Two-electron density-matrix bounds for singlet AsO⁻, (12e, 8o)

The bond length is set to 1.70 Å. H is the Coulomb Hamiltonian of 12 electrons in the 8 natural orbitals of a ¹A₁ CASSCF/def2-SVP solution, with 15 inner orbitals (8 a₁, 1 a₂, 3 b₁, 3 b₂) kept full. This finite model is defined by its integrals in double precision, and its lower bounds say nothing about the continuum.

Orbitals (C2v labels; main atomic weights):
1 (a₁): O 2sσ
2 (a₁): As 4sσ
3 (a₁): σ; O 2p 68%, As 4p 28%
4 (b₁), 5 (b₂): π; O 2p 66%, As 4p 34%
6 (b₁), 7 (b₂): π*; As 4p 66%, O 2p 33%
8 (a₁): σ*; As 4p 55%, O 2p 20%

The determinant Φ with occupations |22222200⟩ lies at −2308.6165 hartree. E is H's lowest singlet eigenvalue, in millihartree (mEh) from there, and −E will be called the correlation energy. How closely does each positivity condition bound E, and what does it forbid?

Energy bounds are rounded outwards (lower ones down, upper ones up). The gaps and percentages that follow come from the printed numbers, and are rounded down where marked ≥.

⟨H⟩ is linear in the one- and two-electron density matrices (the moments), so its minimum under conditions that every state obeys is a lower bound, here certified in interval arithmetic. The minimizing moments are called the optimum. With annihilators a, occupations n = a†a and their total N, ⟨B†B⟩ ≥ 0 for any linear combination B of monomials aa (D), a†a† (Q) or a†a (G). For aaa (T1) or a†aa (T2), the three-electron terms cancel in ⟨B†B + BB†⟩ ≥ 0. The moments are spin-invariant, and obey the sum rules ⟨X(N − 12)⟩ = ⟨XS_z⟩ = 0 for X = 1 or a†a. So the 12 electrons form 21 singlet and 45 triplet pairs, and the 4 holes 3 and 3. The 352 distinct moments fill blocks of these sizes.
operators | A₁ | A₂ | B₁ | B₂
D, Q, spin 0 | 16 | 4 | 8 | 8
D, Q, spin 1 | 8 | 4 | 8 | 8
G, spin 0 | 24 | 8 | 16 | 16
G, spin 1 | 24 | 8 | 16 | 16
T1, spin 1/2 | 52 | 32 | 42 | 42
T1, spin 3/2 | 12 | 16 | 14 | 14
T2, spin 1/2 | 160 | 96 | 128 | 128
T2, spin 3/2 | 64 | 48 | 56 | 56

Full CI (104 ¹A₁ functions) gives a state Ψ with the leading weights |22222200⟩ 0.461, |22222020⟩ 0.461, |22220220⟩ 0.022, |22202220⟩ 0.022, |22121211⟩ 0.010, |22112121⟩ 0.010 and occupations 1.999, 1.998, 1.960, 1.942, 1.942, 1.057, 1.057, 0.043. With such a weight, Φ may lie well above the Hartree–Fock determinant, which would make relative gaps look smaller. Another singlet has practically the same energy, so an optimum may resemble a mixture of states more than Ψ. Ψ proves E ≤ −94.385 and is numerically exact, so a lower bound's gap to that is its own slack. Among cheaper upper bounds, CISD (31 functions) gives −82.4 and CISDT (67 functions) gives −88.1.

In the ladder, Pauli caps each spin orbital at one electron. An eigenvalue is the least value of a condition's mean square over B with coefficients of norm 1, and the last column has those below −10⁻⁵ of the next two conditions, at each optimum.
conditions | E ≥ | gap | gap over −E | seconds | eigenvalues
D | −12803 | 12708.615 | 13465% | 0.1 | Q −4.8, G −29
D+Pauli | −9062 | 8967.615 | 9501% | 0.2 | Q −1.0, G −9.8
DQ | −294.0 | 199.615 | 211% | 0.2 | G −0.40, T1 −0.12
DG | −193.2 | 98.815 | 105% | 0.3 | Q −0.32, T1 −0.30
DQG | −99.05 | 4.665 | 4.9% | 0.4 | T1 −0.0023, T2 −0.0044
DQG+T1 | −98.75 | 4.365 | 4.6% | 0.8 | T2 −0.0042
DQG+T2 | −94.961 | 0.576 | 0.61% | 3.6 | –
DQG+T1+T2 | −94.961 | 0.576 | 0.61% | 4.1 | –

D alone lets orbital 2 [As 4sσ] hold 5.45 electrons, and Pauli closes 29% of the D gap.

The D+Pauli optimum violates Q, for example on orbital 1 [O 2sσ]. For B = a†₁↑a†₁↓, B†B = (1−n₁↑)(1−n₁↓) = 1 − n₁↑ − n₁↓ + n₁↑n₁↓ has the rounded mean 0.000 in Ψ, but −0.961 in that optimum. In all, Q closes 98% of the D+Pauli gap. Imposing this inequality alone gives E ≥ −8758, or 3.5% of the gain from Q.

The DQ optimum violates G, for example on orbitals 3 [σ], 4 [π], 6 [π*] and 8 [σ*]. Take B₁ = a†₈↓a₃↓, B₂ = a†₆↓a₄↓ and B₃ = a†₃↑a₈↑.
rounded mean of | Ψ | DQ
B₁†B₁ = n₃↓(1−n₈↓) = n₃↓ − n₃↓n₈↓ | 0.978 | 0.875
B₂†B₂ = n₄↓(1−n₆↓) = n₄↓ − n₄↓n₆↓ | 0.471 | 0.420
B₃†B₃ = (1−n₃↑)n₈↑ = n₈↑ − n₃↑n₈↑ | 0.020 | 0.118
B₁†B₂ = a†₃↓a₈↓a†₆↓a₄↓ = −a†₃↓a†₆↓a₈↓a₄↓ | −0.012 | 0.005
B₁†B₃ = a†₃↓a₈↓a†₃↑a₈↑ = a†₃↑a†₃↓a₈↓a₈↑ | −0.090 | −0.315
B₂†B₃ = a†₄↓a₆↓a†₃↑a₈↑ = −a†₃↑a†₄↓a₈↑a₆↓ | 0.039 | 0.156
For B = B₁ − B₂ + 3B₃, the last column gives ⟨B†B⟩ = 0.875 + 0.420 + 9×0.118 − 2×0.005 − 6×0.315 − 6×0.156 = −0.479, against 0.879 in Ψ. In all, G closes 98% of the DQ gap. Imposing this 3×3 block alone gives E ≥ −293.5, or 0.3% of the gain from G. All of G on these 4 orbitals gives E ≥ −287.7, or 3.2% of that gain.

The DG optimum violates Q, for example on orbitals 4 [π] and 6 [π*]. Take B₁ = a†₆↑a†₆↓ and B₂ = a†₄↑a†₄↓.
rounded mean of | Ψ | DG
B₁†B₁ = (1−n₆↑)(1−n₆↓) = 1 − n₆↑ − n₆↓ + n₆↑n₆↓ | 0.466 | 0.257
B₂†B₂ = (1−n₄↑)(1−n₄↓) = 1 − n₄↑ − n₄↓ + n₄↑n₄↓ | 0.023 | 0.041
B₁†B₂ = a₆↓a₆↑a†₄↑a†₄↓ = a†₄↑a†₄↓a₆↓a₆↑ | −0.102 | −0.215
In the last column the cross term's size exceeds the Cauchy–Schwarz limit √(0.257×0.041) = 0.103. For B = B₁ + B₂, ⟨B†B⟩ = 0.257 + 0.041 − 2×0.215 = −0.132, against 0.285 in Ψ. In all, Q closes 95% of the DG gap. Imposing this 2×2 block alone gives E ≥ −186.4, or 7.2% of the gain from Q. All of Q on these 2 orbitals gives E ≥ −178.1, or 16% of that gain.

The DQG optimum violates T1, for example on orbitals 2 [As 4sσ], 3 [σ], 4, 5 [π] and 8 [σ*]. Take B₁ = a₃↑a₂↓a₂↑, B₂ = a₅↓a₅↑a₃↑, B₃ = a₄↓a₄↑a₃↑ and B₄ = a₈↓a₈↑a₃↑ (braces are anticommutators).
rounded mean of | Ψ | DQG
{B₁†, B₁} = n₂↑n₂↓n₃↑ + (1−n₂↑)(1−n₂↓)(1−n₃↑) = 1 − n₂↑ − n₂↓ − n₃↑ + n₂↑n₂↓ + n₂↑n₃↑ + n₂↓n₃↑ | 0.97891 | 0.97647
{B₂†, B₂} = n₃↑n₅↑n₅↓ + (1−n₃↑)(1−n₅↑)(1−n₅↓) | 0.95280 | 0.93721
{B₃†, B₃} = n₃↑n₄↑n₄↓ + (1−n₃↑)(1−n₄↑)(1−n₄↓) | 0.95280 | 0.93721
{B₄†, B₄} = n₃↑n₈↑n₈↓ + (1−n₃↑)(1−n₈↑)(1−n₈↓) | 0.00131 | 0.00303
{B₁†, B₂} = [n₃↑ + (1−n₃↑)]a†₂↑a†₂↓a₅↓a₅↑ = a†₂↑a†₂↓a₅↓a₅↑ | 0.00032 | 0.00099
{B₁†, B₃} = [n₃↑ + (1−n₃↑)]a†₂↑a†₂↓a₄↓a₄↑ = a†₂↑a†₂↓a₄↓a₄↑ | 0.00032 | 0.00099
{B₁†, B₄} = [n₃↑ + (1−n₃↑)]a†₂↑a†₂↓a₈↓a₈↑ = a†₂↑a†₂↓a₈↓a₈↑ | −0.02249 | −0.03510
{B₂†, B₃} = [n₃↑ + (1−n₃↑)]a†₅↑a†₅↓a₄↓a₄↑ = a†₅↑a†₅↓a₄↓a₄↑ | −0.02302 | −0.01212
{B₂†, B₄} = [n₃↑ + (1−n₃↑)]a†₅↑a†₅↓a₈↓a₈↑ = a†₅↑a†₅↓a₈↓a₈↑ | −0.01436 | −0.02918
{B₃†, B₄} = [n₃↑ + (1−n₃↑)]a†₄↑a†₄↓a₈↓a₈↑ = a†₄↑a†₄↓a₈↓a₈↑ | −0.01436 | −0.02918
For B = B₁ + B₂ + B₃ + 29B₄, the last column gives ⟨B†B + BB†⟩ = 0.97647 + 0.93721 + 0.93721 + 841×0.00303 + 2×0.00099 + 2×0.00099 − 58×0.03510 − 2×0.01212 − 58×0.02918 − 58×0.02918 = −0.04184, against 0.97128 in Ψ. In all, T1 closes 6.4% of the DQG gap. Imposing this 4×4 block alone gains next to nothing. All of T1 on these 5 orbitals gains next to nothing.

The DQG optimum violates T2, for example on orbitals 3 [σ], 4, 5 [π] and 8 [σ*]. Take B₁ = a†₄↓a₄↑a₃↑, B₂ = a†₅↓a₅↑a₃↑ and B₃ = a†₈↓a₈↑a₃↑.
rounded mean of | Ψ | DQG
{B₁†, B₁} = n₃↑n₄↑(1−n₄↓) + (1−n₃↑)(1−n₄↑)n₄↓ = n₄↓ + n₃↑n₄↑ − n₃↑n₄↓ − n₄↑n₄↓ | 0.0039 | 0.0147
{B₂†, B₂} = n₃↑n₅↑(1−n₅↓) + (1−n₃↑)(1−n₅↑)n₅↓ | 0.0039 | 0.0147
{B₃†, B₃} = n₃↑n₈↑(1−n₈↓) + (1−n₃↑)(1−n₈↑)n₈↓ | 0.0010 | 0.0000
{B₁†, B₂} = [n₃↑ + (1−n₃↑)]a†₄↑a†₅↓a₅↑a₄↓ = a†₄↑a†₅↓a₅↑a₄↓ | 0.0000 | −0.0131
{B₁†, B₃} = [n₃↑ + (1−n₃↑)]a†₄↑a†₈↓a₈↑a₄↓ = a†₄↑a†₈↓a₈↑a₄↓ | 0.0010 | 0.0020
{B₂†, B₃} = [n₃↑ + (1−n₃↑)]a†₅↑a†₈↓a₈↑a₅↓ = a†₅↑a†₈↓a₈↑a₅↓ | 0.0010 | 0.0020
For B = B₁ + B₂ − B₃, the last column gives ⟨B†B + BB†⟩ = 0.0147 + 0.0147 + 0.0000 − 2×0.0131 − 2×0.0020 − 2×0.0020 = −0.0048, against 0.0048 in Ψ. In all, T2 closes 88% of the DQG gap. Imposing this 3×3 block alone gives E ≥ −98.70, or 8.6% of the gain from T2. All of T2 on these 4 orbitals gives E ≥ −98.62, or 11% of that gain.

The DQG+T1 optimum violates T2, for example on orbitals 3 [σ], 6, 7 [π*] and 8 [σ*]. Take B₁ = a†₆↓a₈↑a₆↑, B₂ = a†₇↓a₈↑a₇↑ and B₃ = a†₃↓a₈↑a₃↑.
rounded mean of | Ψ | DQG+T1
{B₁†, B₁} = n₆↑(1−n₆↓)n₈↑ + (1−n₆↑)n₆↓(1−n₈↑) = n₆↓ − n₆↑n₆↓ + n₆↑n₈↑ − n₆↓n₈↑ | 0.0039 | 0.2341
{B₂†, B₂} = n₇↑(1−n₇↓)n₈↑ + (1−n₇↑)n₇↓(1−n₈↑) | 0.0039 | 0.2341
{B₃†, B₃} = n₃↑(1−n₃↓)n₈↑ + (1−n₃↑)n₃↓(1−n₈↑) | 0.0008 | 0.0010
{B₁†, B₂} = [n₈↑ + (1−n₈↑)]a†₆↑a†₇↓a₇↑a₆↓ = a†₆↑a†₇↓a₇↑a₆↓ | 0.0000 | −0.2320
{B₁†, B₃} = [n₈↑ + (1−n₈↑)]a†₃↓a†₆↑a₆↓a₃↑ = a†₃↓a†₆↑a₆↓a₃↑ | 0.0011 | 0.0020
{B₂†, B₃} = [n₈↑ + (1−n₈↑)]a†₃↓a†₇↑a₇↓a₃↑ = a†₃↓a†₇↑a₇↓a₃↑ | 0.0011 | 0.0020
For B = B₁ + B₂ − B₃, the last column gives ⟨B†B + BB†⟩ = 0.2341 + 0.2341 + 0.0010 − 2×0.2320 − 2×0.0020 − 2×0.0020 = −0.0028, against 0.0042 in Ψ. In all, T2 closes 87% of the DQG+T1 gap. Imposing this 3×3 block alone gives E ≥ −98.70, or 1.3% of the gain from T2. All of T2 on these 4 orbitals gives E ≥ −98.18, or 15% of that gain.

The optima's moments, here and above, are uncertified. In this selection, n with no arrow counts both spins, and S is an orbital's spin.
rounded mean of | Ψ | DQG+T1+T2 | DQG+T1 | DQG | DQ
n₁ | 1.999 | 1.999 | 1.999 | 1.999 | 1.998
n₂ | 1.998 | 1.998 | 1.997 | 1.997 | 1.986
n₃ | 1.960 | 1.958 | 1.956 | 1.956 | 1.764
n₄, n₅ | 1.942 | 1.941 | 1.938 | 1.937 | 1.841
n₆, n₇ | 1.057 | 1.058 | 1.061 | 1.062 | 1.160
n₈ | 0.043 | 0.045 | 0.050 | 0.050 | 0.250
a†₇↑a†₇↓a₆↓a₆↑ | −0.466 | −0.230 | −0.232 | −0.231 | −0.200
a†₆↑a†₆↓a₄↓a₄↑ | −0.102 | −0.051 | −0.054 | −0.054 | −0.088
a†₇↑a†₇↓a₄↓a₄↑ | 0.102 | 0.050 | 0.054 | 0.054 | 0.089
S₃·S₈ | −0.016 | −0.015 | −0.016 | −0.016 | −0.001
S₄·S₆ | −0.007 | −0.004 | −0.003 | −0.003 | −0.007

So −94.961 ≤ E ≤ −94.385. CISD provably holds at least 82.4/99.05 ≥ 83.1% of the correlation energy by DQG, and 82.4/94.961 ≥ 86.7% by DQG+T1+T2.